Spin conditions in density-matrix bounds: the aminomethyl radical (H₂CNH₂) with C–H at 1.3 Å, (7e, 6o)

The model geometry is Cs, with these bond lengths in Å: C–N 1.39; C–H1, C–H2 1.09; N–H3, N–H4 1.01. Angles: H1–C–N 116°, H3–N–C 116°. Dihedrals: H1–C–N–H3 40°, H2–C–N–H3 −174°. From there C–H1 and C–H2 are set to 1.3 Å, the pieces moving rigidly. H is the Coulomb Hamiltonian of 7 electrons in the 6 natural orbitals of a ²A′ CASSCF/cc-pVDZ solution, with 5 inner orbitals (4 a′, 1 a″) kept full. This finite model is defined by its integrals in double precision, and its lower bounds say nothing about the continuum.

Orbitals (Cs labels; main atomic weights):
1 (a′): π(C–N); N 2p 79%, C 2p 14%
2 (a′): σ(C–H); H1/H2 1s 43%, C 2s 34%
3 (a″): σ(C–H); H1/H2 1s 50%, C 2p 50%
4 (a′): π*(C–N); C 2p 78%, N 2p 12%
5 (a′): σ*(C–H); H1/H2 1s 54%, C 2s 27%
6 (a″): σ*(C–H); H1/H2 1s 49%, C 2p 47%

The determinant Φ with occupations |222100⟩ and unpaired spins up lies at −94.5489 hartree. E is H's lowest doublet eigenvalue, in millihartree (mEh) from there, and −E will be called the correlation energy. How much does each way of imposing the spin tighten the lower bound, and can the bounds order the doublet and the quartet of this H?

Energy bounds are rounded outwards (lower ones down, upper ones up). The gaps and percentages that follow come from the printed numbers.

⟨H⟩ is linear in the one- and two-electron density matrices (the moments), so its minimum under conditions that every state obeys is a lower bound, here certified in interval arithmetic. The minimizing moments are called the optimum. With annihilators a, occupations n = a†a and their total N, ⟨B†B⟩ ≥ 0 for any linear combination B of monomials aa (D), a†a† (Q) or a†a (G). For aaa (T1) or a†aa (T2), the three-electron terms cancel in ⟨B†B + BB†⟩ ≥ 0. T2′ is ⟨B†B + CC†⟩ ≥ 0, where C is of type a†aa and B adds single annihilators to it.

Full CI (108 ²A′ functions) gives a state Ψ with the leading weights |222100⟩ 0.960, |211111⟩ 0.014, |220102⟩ 0.0065, |202120⟩ 0.0059, |220120⟩ 0.0045, |212110⟩ 0.0029 and occupations 1.999, 1.967, 1.960, 1.000, 0.042, 0.033. Ψ proves E ≤ −50.722 and is numerically exact, so a lower bound's gap to that is its own slack. The lowest quartet (⁴A″, led by |221110⟩ 0.843, |212101⟩ 0.135) is at most 364.619 and the lowest sextet (⁶A′, led by |211111⟩ 0.984, |121111⟩ 0.011) is at most 844.5.

With only ⟨X(N − 7)⟩ = 0, for X = 1 or a†a, every spin is admitted. ⟨X(S_z − 1/2)⟩ = 0 admits every S ≥ 1/2. ⟨S²⟩ = 3/4 can also be put on spin-averaged moments. One can also fix ⟨S²⟩ together with any S_z of the doublet. In the top component, S_z = 1/2, which is Ψ's and has 4 ↑ and 3 ↓ electrons, ⟨S₋S₊⟩ = 3/4 − 1/2×3/2 = 0, so ⟨XS₊⟩ = 0 as well.

Lower bounds on E, with gaps over the correlation energy:
imposed | moments | DQG | DQG+T1 | DQG+T1+T2′ | seconds | ⟨S²⟩ at DQG
no spin | 204 | −57.71 (14%) | −52.272 (3.1%) | −50.864 (0.28%) | 0.2/0.3/1.4 | 0.74
S², averaged | 204 | −57.69 (14%) | −51.994 (2.5%) | −50.863 (0.28%) | 0.2/0.3/1.1 | 0.75
S_z = 1/2 alone | 500 | −52.676 (3.9%) | −51.041 (0.63%) | −50.749 (0.053%) | 0.5/1/5.4 | 0.75
S², S_z = 1/2, S₊ | 500 | −52.615 (3.7%) | −51.030 (0.61%) | −50.746 (0.047%) | 0.6/0.9/4.9 | 0.75

The top component closes 73% of the averaged DQG gap.

Even in the top component, the DQG optimum violates T1, for example on orbitals 2, 3 [σ(C–H)] and 5 [σ*(C–H)]. Take B₁ = a₃↓a₃↑a₂↓ and B₂ = a₅↓a₅↑a₂↓ (braces are anticommutators).
rounded mean of | Ψ | DQG
{B₁†, B₁} = n₂↓n₃↑n₃↓ + (1−n₂↓)(1−n₃↑)(1−n₃↓) = 1 − n₂↓ − n₃↑ − n₃↓ + n₂↓n₃↑ + n₂↓n₃↓ + n₃↑n₃↓ | 0.9614 | 0.9647
{B₂†, B₂} = n₂↓n₅↑n₅↓ + (1−n₂↓)(1−n₅↑)(1−n₅↓) | 0.0059 | 0.0034
{B₁†, B₂} = [n₂↓ + (1−n₂↓)]a†₃↑a†₃↓a₅↓a₅↑ = a†₃↑a†₃↓a₅↓a₅↑ | −0.0659 | −0.0642
In the last column the cross term's size exceeds the Cauchy–Schwarz limit √(0.9647×0.0034) = 0.0573. For B = B₁ + 12B₂, ⟨B†B + BB†⟩ = 0.9647 + 144×0.0034 − 24×0.0642 = −0.0865, against 0.2294 in Ψ. Alone, this 2×2 block gives E ≥ −52.596, closing 1.0% of the gap.

There too, the DQG optimum violates T2, for example on orbitals 2, 3 [σ(C–H)] and 5 [σ*(C–H)]. Take B₁ = a†₅↓a₃↓a₂↓ and B₂ = a†₃↑a₅↑a₂↓.
rounded mean of | Ψ | DQG
{B₁†, B₁} = n₂↓n₃↓(1−n₅↓) + (1−n₂↓)(1−n₃↓)n₅↓ = n₅↓ + n₂↓n₃↓ − n₂↓n₅↓ − n₃↓n₅↓ | 0.9624 | 0.9654
{B₂†, B₂} = n₂↓(1−n₃↑)n₅↑ + (1−n₂↓)n₃↑(1−n₅↑) | 0.0069 | 0.0038
{B₁†, B₂} = [n₂↓ + (1−n₂↓)]a†₃↑a†₃↓a₅↓a₅↑ = a†₃↑a†₃↓a₅↓a₅↑ | −0.0659 | −0.0642
In the last column the cross term's size exceeds the Cauchy–Schwarz limit √(0.9654×0.0038) = 0.0606. For B = B₁ + 13B₂, ⟨B†B + BB†⟩ = 0.9654 + 169×0.0038 − 26×0.0642 = −0.0616, against 0.4151 in Ψ. Alone, this 2×2 block gives E ≥ −52.612, closing 0.2% of the gap.

With averaged moments, the DQG optimum violates T1, for example on orbitals 2, 3 [σ(C–H)] and 5 [σ*(C–H)]. Take B₁ = a₅↑a₃↓a₃↑ and B₂ = a₅↑a₂↓a₂↑.
rounded mean of | averaged Ψ | DQG
{B₁†, B₁} = n₃↑n₃↓n₅↑ + (1−n₃↑)(1−n₃↓)(1−n₅↑) = 1 − n₃↑ − n₃↓ − n₅↑ + n₃↑n₃↓ + n₃↑n₅↑ + n₃↓n₅↑ | 0.0153 | 0.0146
{B₂†, B₂} = n₂↑n₂↓n₅↑ + (1−n₂↑)(1−n₂↓)(1−n₅↑) | 0.0061 | 0.0030
{B₁†, B₂} = [n₅↑ + (1−n₅↑)]a†₃↑a†₃↓a₂↓a₂↑ = a†₃↑a†₃↓a₂↓a₂↑ | 0.0078 | 0.0094
In the last column the cross term's size exceeds the Cauchy–Schwarz limit √(0.0146×0.0030) = 0.0066. For B = B₁ − 2B₂, ⟨B†B + BB†⟩ = 0.0146 + 4×0.0030 − 4×0.0094 = −0.0110, against 0.0085 in the averaged Ψ.

The quartet is bounded with averaged moments and ⟨S²⟩ = 15/4. With the top component's bounds and the two trial energies, that encloses its height above the doublet.
conditions | quartet ≥ | at least | at most
DQG | 270.1 | 270.1 − (−50.722) = 320.822 | 364.619 − (−52.615) = 417.234
DQG+T1 | 283.5 | 283.5 − (−50.722) = 334.222 | 364.619 − (−51.030) = 415.649
DQG+T1+T2′ | 284.0 | 284.0 − (−50.722) = 334.722 | 364.619 − (−50.746) = 415.365
DQG proves that the doublet is the lower of the two in these orbitals, and the last rung pins the splitting to a width of 80.643, or 19% of the trial energies' difference.